TM gap above band 2 of a rectangular photonic crystal of round rods, with plane group p2mg

Light in the plane of an infinite crystal obeys −∇²E = (2πν)² εE, for the field perpendicular to the plane, where ν is 1 over the vacuum wavelength. The cell is spanned by perpendicular vectors of lengths 1 and 1.25. With centres in fractional coordinates, ε = 16 in discs of radius 0.13 centred at (1/4, 0.3) and (3/4, 0.7); and ε = 2 elsewhere. Bound max ν₂(k) and min ν₃(k) over the Brillouin zone.

Bounds, including that on |k|, are rounded outwards (lower ones down, upper ones up). So are the percentages that bound gap/midgap, which come from the printed bounds on ν.

Wave vectors are listed in the reciprocal basis, so exp(2πi G·r) is periodic for integers G = (h, j), and |G|² = h² + 0.64j². The discs fill f = 2×π×0.13²/1.25 ≈ 0.084949 of the cell. So ε has mean 3.189 and Fourier coefficients 14 × f F S, where F = 2J₁(x)/x at x = 2π|G| × radius, and S is the mean of exp(−2πi G·r) over the centres. These are the first few, with each entry calculated from unrounded values:

G | G² | x | F | S | coefficient
(0, 1) | 0.64 | 0.65 | 0.948 | −0.309 | −0.348
(1, 0) | 1 | 0.82 | 0.919 | 0 | 0
(1, 1) | 1.64 | 1.05 | 0.869 | −0.951 | −0.983
(0, 2) | 2.56 | 1.31 | 0.801 | −0.809 | −0.771
(1, 2) | 3.56 | 1.54 | 0.731 | 0.588 | 0.511
(2, 0) | 4 | 1.63 | 0.702 | −1 | −0.834
(2, 1) | 4.64 | 1.76 | 0.660 | 0.309 | 0.243

Write [g] for a function's matrix in the kept plane waves. Ritz's method, with [ε], gives upper bounds. By Cauchy–Schwarz, multiplication by a positive g is at least the operator that is [1/g]⁻¹ on those waves and 0 on the rest. Apply that to g = c − ε, with a constant c > 16. The omitted waves then decouple and see ε = c. So replacing [ε] by c − [1/g]⁻¹ gives lower bounds, so long as each omitted wave has |k + G|² ≥ cν².

For example, at k = (0, 1/2) keep the two waves with |k + G|² = 0.16, the next having 1.16. The better standing wave puts 0.0849 + 0.0249 of its square in the discs, so ν₁² ≤ 0.16/(0.1098×16 + 0.8902×2), or ν₁ ≤ 0.213. For ν = 0.187, c ≈ 33.17, and the replacement's larger eigenvalue is c − 1/(0.1098×0.058241 + 0.8902×0.032082) ≈ 4.561, at most |k|²/ν² ≈ 4.575. So ν₁ ≥ 0.187 there.

Symmetry and time reversal leave 1/4 of the zone, a quadrilateral with corners Γ = (0, 0), Y = (0, 1/2), X = (1/2, 0) and S = (1/2, 1/2). There |k| ≤ 0.6404, so c = (least omitted |G| − 0.6404)²/0.53², rounded down, serves up to ν = 0.53. Where a coarse search puts the edges:

waves | next G² | c | ν₂ at Γ | ν₃ at (3/8, 1/2) | time
15 | 4 | 6.58 | ≤ 0.345, no lower bound | ≤ 0.437, no lower bound | 4 ms
47 | 11.56 | 27.1 | [0.318, 0.333] | [0.417, 0.431] | 12 ms
133 | 35.24 | 99.8 | [0.3297, 0.3318] | [0.42742, 0.42836] | 46 ms
353 | 89.96 | 278 | [0.33118, 0.33159] | [0.42806, 0.42826] | 0.5 s

With 353 waves, the symmetry points and corners have:

k | vacuum ν² | ν₂ | ν₃
Γ | 0, 16/25 (×2) | [0.331, 0.332] | [0.489, 0.490]
Y | 4/25 (×2), 29/25 (×4) | [0.226, 0.227] | [0.473, 0.474]
X | 1/4 (×2), 0.89 (×4) | [0.258, 0.259] | [0.491, 0.493]
S | 0.41 (×4) | [0.286, 0.288] | [0.431, 0.432]

The quadratic form is convex in k. So on a triangle, the top Ritz value in the centre's two lowest states is greatest at a corner, and bounds ν₂ from above. Five triangles give ν₂ ≤ 0.3597:

corners | its ν there
Γ, (0, 1/4), (1/4, 1/4) | 0.3486, 0.3055, 0.3133
Γ, X, (1/4, 1/4) | 0.3597, 0.3165, 0.3188
(0, 1/4), Y, (1/4, 1/4) | 0.3019, 0.2348, 0.3210
(1/4, 1/4), Y, S | 0.3182, 0.2416, 0.3350
(1/4, 1/4), X, S | 0.3327, 0.2859, 0.3206

For ν₃, take the lower-bound form, replace it by its tangent in k at the centre, and add a large penalty, of rank two, on its own two lowest states there. The least eigenvalue is then at most ν₃², and concave in k, so it's least at a corner. Five triangles give ν₃ ≥ 0.3858:

corners | its ν there
Γ, Y, (1/4, 1/4) | 0.4567, 0.4468, 0.4470
Γ, X, (1/4, 1/4) | 0.4625, 0.4267, 0.4480
(1/4, 1/4), Y, (1/4, 1/2) | 0.4418, 0.4616, 0.4409
(1/4, 1/4), (1/4, 1/2), S | 0.4472, 0.4366, 0.3929
(1/4, 1/4), X, S | 0.4353, 0.4623, 0.3858

Now bisect the worst cell repeatedly, each half keeping its parent's bound if that is better.

triangles | max ν₂ ≤ | min ν₃ ≥ | gap/midgap ≥ | time
2 + 2 | 0.3846 | 0.3253 | not proved | 0.2 s
5 + 5 | 0.3597 | 0.3858 | 7.0% | 0.6 s
20 + 20 | 0.3324 | 0.4251 | 24.4% | 2.5 s
80 + 80 | 0.3316 | 0.4257 | 24.8% | 10 s

So 0.3316 < ν < 0.4257 has no TM mode. Conversely ν₂ ≥ 0.33118 at Γ and ν₃ ≤ 0.4260 at (27/64, 1/2), which encloses both edges and limits the ratio to 25.1%. Before rounding, the cutoff's uncertainty in those two levels makes up nearly all of the enclosures' combined width. Those two Ritz states hold 84% and 16% of their electric energy where ε = 16.

TE modes fill this gap: band 2 runs from below 0.27 at Y to above 0.498 at Γ.

With 147 waves and other sizes:

radius | max ν₂ | min ν₃
0.115 | [0.350, 0.354] | [0.433, 0.435]
0.125 | [0.335, 0.339] | [0.427, 0.430]
0.135 | [0.322, 0.326] | [0.420, 0.423]
0.145 | [0.311, 0.314] | [0.412, 0.416]

Raising ε anywhere lowers every frequency, so 0.354 < ν < 0.412 stays free of TM modes even if each radius errs independently by up to 0.015.